A contact force in a quadratic-plus-quartic potential

(a) A particle on the line has H = −d²/dx² + δ(x) + V with V = x⁴/2 + x²/2 (ħ²/2m = 1). Enclose its lowest energy E₀.
(b) As in (a), with V = x⁴/2 + 2x².

Bounds are rounded outwards (lower ones down, upper ones up). Gaps and percentages come from the rounded numbers as printed.

(a) The ground state is even, so work on x > 0. The energy is ∫(ψ′² + Vψ²) + (1/2)ψ(0)². Completing the square with any W gives ∫((ψ′ + Wψ)² + Uψ²), with U = V + W′ − W², plus a boundary term. The boundary term is (W(0) + 1/2)ψ(0)², so W(0) = −1/2 gives E₀ ≥ inf U.

With W = ax − 1/2, inf U is largest near a = 1.60. For W = 8x/5 − 1/2, U = x⁴/2 + x²/2 + 8/5 − (64x²/25 − 8x/5 + 1/4), and
  U − 3267/2500 = x⁴/2 − 103x²/50 + 8x/5 + 27/625 = (x − 6/5)²(x²/2 + 6x/5 + 1/150) + (7/75)(x − 3/5)² ≥ 0
so E₀ ≥ 3267/2500 > 1.30.

Upper bound. In this form of the energy a trial state needs no condition at 0. Take ψ = (1 + 3x)φ with φ = e^(−2x), so that ψ′/φ = 1 − 6x. Averaging over the normalized φ², ⟨xⁿ⁺¹⟩/⟨xⁿ⟩ = (n + 1)/4, so ⟨x⟩ = 1/4, ⟨x²⟩ = 1/8, ⟨x³⟩ = 3/32, ⟨x⁴⟩ = 3/32, ⟨x⁵⟩ = 15/128 and ⟨x⁶⟩ = 45/256. Then
  norm = ⟨9x² + 6x + 1⟩ = 9/8 + 3/2 + 1 = 29/8
  kinetic = ⟨36x² − 12x + 1⟩ = 9/2 − 3 + 1 = 5/2
  potential = ⟨9x⁶/2 + 3x⁵ + 5x⁴ + 3x³ + x²/2⟩ = 405/512 + 45/128 + 15/32 + 9/32 + 1/16 = 1001/512
Also ψ(0)²/∫φ² = 4, so E₀ ≤ (5/2 + 1001/512 + 2)/(29/8) = 3305/1856 < 1.79.

Take ψ = (1 + 3x + 9x²)φ with φ = e^(−3x), so that ψ′/φ = 9x − 27x². Averaging over the normalized φ², ⟨xⁿ⁺¹⟩/⟨xⁿ⟩ = (n + 1)/6, so ⟨x⟩ = 1/6, ⟨x²⟩ = 1/18, ⟨x³⟩ = 1/36, ⟨x⁴⟩ = 1/54, ⟨x⁵⟩ = 5/324, ⟨x⁶⟩ = 5/324, ⟨x⁷⟩ = 35/1944 and ⟨x⁸⟩ = 35/1458. Then
  norm = ⟨81x⁴ + 54x³ + 27x² + 6x + 1⟩ = 3/2 + 3/2 + 3/2 + 1 + 1 = 13/2
  kinetic = ⟨729x⁴ − 486x³ + 81x²⟩ = 27/2 − 27/2 + 9/2 = 9/2
  potential = ⟨81x⁸/2 + 27x⁷ + 54x⁶ + 30x⁵ + 14x⁴ + 3x³ + x²/2⟩ = 35/36 + 35/72 + 5/6 + 25/54 + 7/27 + 1/12 + 1/36 = 25/8
Also ψ(0)²/∫φ² = 6, so E₀ ≤ (9/2 + 25/8 + 3)/(13/2) = 85/52 < 1.64.

So 1.30 ≤ E₀ ≤ 1.64, a gap of 22% of the zero-point energy. Numerically (uncertified) E₀ ≈ 1.569. On the same scale the lower bound misses it by 17%, and the upper bounds 1.79 and 1.64 by 14% and 4.5%.

(b) The boundary term is (W(0) + 1/2)ψ(0)², so W(0) = −1/2 gives E₀ ≥ inf U.

With W = ax − 1/2, inf U is largest near a = 2.11. For W = 25x/12 − 1/2, U = x⁴/2 + 2x² + 25/12 − (625x²/144 − 25x/12 + 1/4), and
  U − 11/6 = x⁴/2 − 337x²/144 + 25x/12 = (1/2)x²(x − 1)² + x(x − 409/288)² + 5519x/82944 ≥ 0
so E₀ ≥ 11/6 > 1.833.

With W = −1/2 + ax + bx², inf U is largest near a = 2.26 and b = −0.339. For W = −1/2 + 9x/4 − 3x²/8, U = x⁴/2 + 2x² + 9/4 − 3x/4 − (9x⁴/64 − 27x³/16 + 87x²/16 − 9x/4 + 1/4), and
  U − 2 = 23x⁴/64 + 27x³/16 − 55x²/16 + 3x/2 = (23/64)x²(x − 1)² + (77/32)x(x − 243/308)² + 87x/39424 ≥ 0
so E₀ ≥ 2.

Upper bound. Take ψ = (1 + 3x)φ with φ = e^(−2x), so that ψ′/φ = 1 − 6x. Averaging over the normalized φ², ⟨xⁿ⁺¹⟩/⟨xⁿ⟩ = (n + 1)/4, so ⟨x⟩ = 1/4, ⟨x²⟩ = 1/8, ⟨x³⟩ = 3/32, ⟨x⁴⟩ = 3/32, ⟨x⁵⟩ = 15/128 and ⟨x⁶⟩ = 45/256. Then
  norm = ⟨9x² + 6x + 1⟩ = 9/8 + 3/2 + 1 = 29/8
  kinetic = ⟨36x² − 12x + 1⟩ = 9/2 − 3 + 1 = 5/2
  potential = ⟨9x⁶/2 + 3x⁵ + 37x⁴/2 + 12x³ + 2x²⟩ = 405/512 + 45/128 + 111/64 + 9/8 + 1/4 = 2177/512
Also ψ(0)²/∫φ² = 4, so E₀ ≤ (5/2 + 2177/512 + 2)/(29/8) = 4481/1856 < 2.415.

Take ψ = (1 + 3x + 7x²)φ with φ = e^(−3x), so that ψ′/φ = 5x − 21x². Averaging over the normalized φ², ⟨xⁿ⁺¹⟩/⟨xⁿ⟩ = (n + 1)/6, so ⟨x⟩ = 1/6, ⟨x²⟩ = 1/18, ⟨x³⟩ = 1/36, ⟨x⁴⟩ = 1/54, ⟨x⁵⟩ = 5/324, ⟨x⁶⟩ = 5/324, ⟨x⁷⟩ = 35/1944 and ⟨x⁸⟩ = 35/1458. Then
  norm = ⟨49x⁴ + 42x³ + 23x² + 6x + 1⟩ = 49/54 + 7/6 + 23/18 + 1 + 1 = 289/54
  kinetic = ⟨441x⁴ − 210x³ + 25x²⟩ = 49/6 − 35/6 + 25/18 = 67/18
  potential = ⟨49x⁸/2 + 21x⁷ + 219x⁶/2 + 87x⁵ + 93x⁴/2 + 12x³ + 2x²⟩ = 1715/2916 + 245/648 + 365/216 + 145/108 + 31/36 + 1/3 + 1/9 = 15467/2916
Also ψ(0)²/∫φ² = 6, so E₀ ≤ (67/18 + 15467/2916 + 3)/(289/54) = 35069/15606 < 2.248.

So 2.000 ≤ E₀ ≤ 2.248, a gap of 11% of the zero-point energy. Numerically (uncertified) E₀ ≈ 2.1870. On the same scale the lower bounds 1.833 and 2.000 miss it by 16% and 8.6%, and the upper bounds 2.415 and 2.248 by 10% and 2.8%.